Two-electron density-matrix bounds for aminodiazomethane (H₂NCHNN) with N1–N2 at 1.7 Å, (8e, 8o)

The model geometry is Cs, with these bond lengths in Å: N1–N2 1.14; C–N2 1.30; C–N3 1.41; C–H1 1.08; N3–H2, N3–H3 1.01. Angles: N1–N2–C 180°, N2–C–N3 120°, H1–C–N3 123°, H2–N3–C 117°. Dihedrals: N2–C–N3–H2 −68°, H1–C–N3–H2 112°. From there N1–N2 is set to 1.7 Å, the pieces moving rigidly. H is the Coulomb Hamiltonian of 8 electrons in the 8 natural orbitals of a ¹A′ CASSCF/cc-pVDZ solution, with 11 inner orbitals (9 a′, 2 a″) kept full. This finite model is defined by its integrals in double precision, and its lower bounds say nothing about the continuum.

Orbitals (Cs labels; main atomic weights):
1 (a′): σ(C–N3); N3 2p 45%, C 2p 32%
2 (a″): π(N1–N2); N1 2p 86%, N2 2p 12%
3 (a′): σ(N1–N2); N2 2p 39%, N1 2p 30%, N2 2s 23%
4 (a′): π(N1–N2); N2 2p 57%, N1 2p 40%
5 (a′): π*(N1–N2); N1 2p 60%, N2 2p 38%
6 (a′): σ*(N1–N2); N1 2p 67%, N2 2s 13%
7 (a″): π*(N1–N2, C–N2); C 2p 39%, N2 2p 35%, non-valence 13%
8 (a′): σ*(C–N3); C 2p 32%, N3 2p 28%, C 2s 21%

The determinant Φ with occupations |22220000⟩ lies at −202.6311 hartree. E is H's lowest singlet eigenvalue, in millihartree (mEh) from there, and −E will be called the correlation energy. How closely does each positivity condition bound E, and what does it forbid?

Energy bounds are rounded outwards (lower ones down, upper ones up). The gaps and percentages that follow come from the printed numbers, and are rounded down where marked ≥.

⟨H⟩ is linear in the one- and two-electron density matrices (the moments), so its minimum under conditions that every state obeys is a lower bound, here certified in interval arithmetic. The minimizing moments are called the optimum. With annihilators a, occupations n = a†a and their total N, ⟨B†B⟩ ≥ 0 for any linear combination B of monomials aa (D), a†a† (Q) or a†a (G). For aaa (T1) or a†aa (T2), the three-electron terms cancel in ⟨B†B + BB†⟩ ≥ 0. The moments are spin-invariant, and obey the sum rules ⟨X(N − 8)⟩ = ⟨XS_z⟩ = 0 for X = 1 or a†a. So the 8 electrons form 10 singlet and 18 triplet pairs, as do the 8 holes. The 616 distinct moments fill blocks of these sizes.
operators | A′ | A″
D, Q, spin 0 | 24 | 12
D, Q, spin 1 | 16 | 12
G, spin 0 | 40 | 24
G, spin 1 | 40 | 24
T1, spin 1/2 | 94 | 74
T1, spin 3/2 | 26 | 30
T2, spin 1/2 | 288 | 224
T2, spin 3/2 | 120 | 104

H couples Φ by V = 199 mEh to a function with occupations |22202000⟩ that lies Δ = 344 above it, so those two alone reach about Δ/2 − √(V² + Δ²/4) = −91. Full CI (924 ¹A′ functions) gives a state Ψ with the leading weights |22220000⟩ 0.813, |22202000⟩ 0.093, |22111100⟩ 0.023, |21211010⟩ 0.016, |21120110⟩ 0.011, |22020200⟩ 0.0090 and occupations 1.985, 1.939, 1.927, 1.743, 0.262, 0.076, 0.054, 0.015. Ψ proves E ≤ −202.781 and is numerically exact, so a lower bound's gap to that is its own slack. Among cheaper upper bounds, CISD (87 functions) gives −173, CISDT (299 functions) gives −181 and CISDTQ (625 functions) gives −200.6.

In the ladder, Pauli caps each spin orbital at one electron. An eigenvalue is the least value of a condition's mean square over B with coefficients of norm 1, and the last column has those below −10⁻⁵ of the next two conditions, at each optimum.
conditions | E ≥ | gap | gap over −E | seconds | eigenvalues
D | −4863 | 4660.219 | 2298% | 0.1 | Q −3.0, G −12
D+Pauli | −3450 | 3247.219 | 1601% | 0.1 | Q −1.0, G −6.0
DQ | −1545 | 1342.219 | 662% | 0.2 | G −3.0, T1 −0.50
DG | −231.1 | 28.319 | 14% | 0.3 | Q −0.10, T1 −0.10
DQG | −221.92 | 19.139 | 9.4% | 0.3 | T1 −0.018, T2 −0.029
DQG+T1 | −212.45 | 9.669 | 4.8% | 0.7 | T2 −0.0098
DQG+T2 | −204.508 | 1.727 | 0.85% | 4.1 | T1 −0.00024
DQG+T1+T2 | −204.500 | 1.719 | 0.85% | 4.3 | –

D alone lets orbital 1 [σ(C–N3)] hold 3.99 electrons, and Pauli closes 30% of the D gap.

The D+Pauli optimum violates Q, for example on orbital 1 [σ(C–N3)]. For B = a†₁↑a†₁↓, B†B = (1−n₁↑)(1−n₁↓) = 1 − n₁↑ − n₁↓ + n₁↑n₁↓ has the mean 0.007 in Ψ, but −0.995 in that optimum. In all, Q closes 59% of the D+Pauli gap. Imposing this inequality alone gives E ≥ −2775, or 35% of the gain from Q.

The DQ optimum violates G, for example on orbitals 1 [σ(C–N3)], 3 [σ(N1–N2)], 6 [σ*(N1–N2)] and 8 [σ*(C–N3)]. Take B₁ = a†₃↑a₁↓ and B₂ = a†₆↑a₈↓.
rounded mean of | Ψ | DQ
B₁†B₁ = n₁↓(1−n₃↑) = n₁↓ − n₁↓n₃↑ | 0.036 | 0.010
B₂†B₂ = (1−n₆↑)n₈↓ = n₈↓ − n₆↑n₈↓ | 0.007 | −0.008
B₁†B₂ = a†₁↓a₃↑a†₆↑a₈↓ = a†₁↓a†₆↑a₈↓a₃↑ | −0.002 | 1.441
The last column's −0.008 for B₂ is already impossible, and the cross term makes it worse. For B = B₁ − B₂, ⟨B†B⟩ = 0.010 − 0.008 − 2×1.441 = −2.880, against 0.047 in Ψ. In all, G closes 99% of the DQ gap. Imposing this 2×2 block alone gives E ≥ −1444, or 7.6% of the gain from G. All of G on these 4 orbitals gives E ≥ −1375, or 13% of that gain.

The DG optimum violates Q, for example on orbitals 4 [π(N1–N2)] and 5 [π*(N1–N2)]. Take B₁ = a†₅↑a†₅↓ and B₂ = a†₄↑a†₄↓.
rounded mean of | Ψ | DG
B₁†B₁ = (1−n₅↑)(1−n₅↓) = 1 − n₅↑ − n₅↓ + n₅↑n₅↓ | 0.848 | 0.812
B₂†B₂ = (1−n₄↑)(1−n₄↓) = 1 − n₄↑ − n₄↓ + n₄↑n₄↓ | 0.107 | 0.090
B₁†B₂ = a₅↓a₅↑a†₄↑a†₄↓ = a†₄↑a†₄↓a₅↓a₅↑ | −0.293 | −0.316
In the last column the cross term's size exceeds the Cauchy–Schwarz limit √(0.812×0.090) = 0.270. For B = B₁ + 2B₂, ⟨B†B⟩ = 0.812 + 4×0.090 − 4×0.316 = −0.092, against 0.104 in Ψ. In all, Q closes 32% of the DG gap. Imposing this 2×2 block alone gives E ≥ −230.4, or 7.6% of the gain from Q. All of Q on these 2 orbitals gives E ≥ −230.1, or 11% of that gain.

The DQG optimum violates T1, for example on orbitals 2 [π(N1–N2)], 3 [σ(N1–N2)], 6 [σ*(N1–N2)] and 7 [π*(N1–N2, C–N2)]. Take B₁ = a₇↑a₃↑a₂↓ and B₂ = a₆↑a₃↓a₃↑ (braces are anticommutators).
rounded mean of | Ψ | DQG
{B₁†, B₁} = n₂↓n₃↑n₇↑ + (1−n₂↓)(1−n₃↑)(1−n₇↑) = 1 − n₂↓ − n₃↑ − n₇↑ + n₂↓n₃↑ + n₂↓n₇↑ + n₃↑n₇↑ | 0.019 | 0.018
{B₂†, B₂} = n₃↑n₃↓n₆↑ + (1−n₃↑)(1−n₃↓)(1−n₆↑) | 0.004 | 0.001
{B₁†, B₂} = −[n₃↑ + (1−n₃↑)]a†₂↓a†₇↑a₆↑a₃↓ = −a†₂↓a†₇↑a₆↑a₃↓ | −0.005 | −0.012
In the last column the cross term's size exceeds the Cauchy–Schwarz limit √(0.018×0.001) = 0.004. For B = B₁ + 2B₂, ⟨B†B + BB†⟩ = 0.018 + 4×0.001 − 4×0.012 = −0.026, against 0.015 in Ψ. In all, T1 closes 49% of the DQG gap. Imposing this 2×2 block alone gives E ≥ −221.67, or 2.6% of the gain from T1. All of T1 on these 4 orbitals gives E ≥ −220.99, or 9.8% of that gain.

The DQG optimum violates T2, for example on orbitals 2 [π(N1–N2)], 3 [σ(N1–N2)], 5 [π*(N1–N2)], 6 [σ*(N1–N2)] and 7 [π*(N1–N2, C–N2)]. Take B₁ = a†₂↓a₅↑a₃↑ and B₂ = a†₇↓a₆↑a₅↑.
rounded mean of | Ψ | DQG
{B₁†, B₁} = (1−n₂↓)n₃↑n₅↑ + n₂↓(1−n₃↑)(1−n₅↑) = n₂↓ − n₂↓n₃↑ − n₂↓n₅↑ + n₃↑n₅↑ | 0.031 | 0.047
{B₂†, B₂} = n₅↑n₆↑(1−n₇↓) + (1−n₅↑)(1−n₆↑)n₇↓ | 0.014 | 0.004
{B₁†, B₂} = −[n₅↑ + (1−n₅↑)]a†₃↑a†₇↓a₆↑a₂↓ = −a†₃↑a†₇↓a₆↑a₂↓ | −0.015 | −0.022
In the last column the cross term's size exceeds the Cauchy–Schwarz limit √(0.047×0.004) = 0.014. For B = B₁ + 2B₂, ⟨B†B + BB†⟩ = 0.047 + 4×0.004 − 4×0.022 = −0.025, against 0.027 in Ψ. In all, T2 closes 91% of the DQG gap. Imposing this 2×2 block alone gives E ≥ −221.80, or 0.7% of the gain from T2. All of T2 on these 5 orbitals gives E ≥ −218.95, or 17% of that gain.

The DQG+T1 optimum violates T2, for example on orbitals 2 [π(N1–N2)], 3 [σ(N1–N2)], 4 [π(N1–N2)] and 7 [π*(N1–N2, C–N2)]. Take B₁ = a†₃↓a₃↑a₂↑, B₂ = a†₄↓a₄↑a₂↑ and B₃ = a†₇↓a₇↑a₂↑.
rounded mean of | Ψ | DQG+T1
{B₁†, B₁} = n₂↑n₃↑(1−n₃↓) + (1−n₂↑)(1−n₃↑)n₃↓ = n₃↓ + n₂↑n₃↑ − n₂↑n₃↓ − n₃↑n₃↓ | 0.0181 | 0.0182
{B₂†, B₂} = n₂↑n₄↑(1−n₄↓) + (1−n₂↑)(1−n₄↑)n₄↓ | 0.0153 | 0.0149
{B₃†, B₃} = n₂↑n₇↑(1−n₇↓) + (1−n₂↑)(1−n₇↑)n₇↓ | 0.0046 | 0.0044
{B₁†, B₂} = [n₂↑ + (1−n₂↑)]a†₃↑a†₄↓a₄↑a₃↓ = a†₃↑a†₄↓a₄↑a₃↓ | −0.0091 | −0.0117
{B₁†, B₃} = [n₂↑ + (1−n₂↑)]a†₃↑a†₇↓a₇↑a₃↓ = a†₃↑a†₇↓a₇↑a₃↓ | 0.0024 | 0.0032
{B₂†, B₃} = [n₂↑ + (1−n₂↑)]a†₄↑a†₇↓a₇↑a₄↓ = a†₄↑a†₇↓a₇↑a₄↓ | 0.0029 | 0.0049
For B = 2B₁ + 2B₂ − 3B₃, the last column gives ⟨B†B + BB†⟩ = 4×0.0182 + 4×0.0149 + 9×0.0044 − 8×0.0117 − 12×0.0032 − 12×0.0049 = −0.0188, against 0.0386 in Ψ. In all, T2 closes 82% of the DQG+T1 gap. Imposing this 3×3 block alone gives E ≥ −212.39, or 0.8% of the gain from T2. All of T2 on these 4 orbitals gives E ≥ −212.34, or 1.4% of that gain.

The optima's moments, here and above, are uncertified. In this selection, n with no arrow counts both spins, and S is an orbital's spin.
rounded mean of | Ψ | DQG+T1+T2 | DQG+T1 | DQG | DQ
n₁ | 1.985 | 1.984 | 1.983 | 1.983 | 1.000
n₂ | 1.939 | 1.934 | 1.921 | 1.909 | 1.000
n₃ | 1.927 | 1.924 | 1.918 | 1.915 | 1.000
n₄ | 1.743 | 1.744 | 1.742 | 1.717 | 1.000
n₅ | 0.262 | 0.261 | 0.268 | 0.296 | 1.000
n₆ | 0.076 | 0.079 | 0.086 | 0.087 | 1.000
n₇ | 0.054 | 0.058 | 0.065 | 0.076 | 1.000
n₈ | 0.015 | 0.015 | 0.016 | 0.017 | 1.000
a†₅↑a†₅↓a₄↓a₄↑ | −0.293 | −0.292 | −0.294 | −0.311 | 0.000
a†₆↑a†₆↓a₃↓a₃↑ | −0.106 | −0.109 | −0.121 | −0.120 | 0.004
a†₈↑a†₈↓a₁↓a₁↑ | −0.082 | −0.082 | −0.083 | −0.085 | 0.007
S₃·S₆ | −0.022 | −0.022 | −0.024 | −0.024 | −0.010
S₂·S₇ | −0.020 | −0.021 | −0.026 | −0.025 | 1.125

So −204.500 ≤ E ≤ −202.781. CISD provably holds at least 173/221.92 ≥ 77.9% of the correlation energy by DQG, and 173/204.500 ≥ 84.5% by DQG+T1+T2.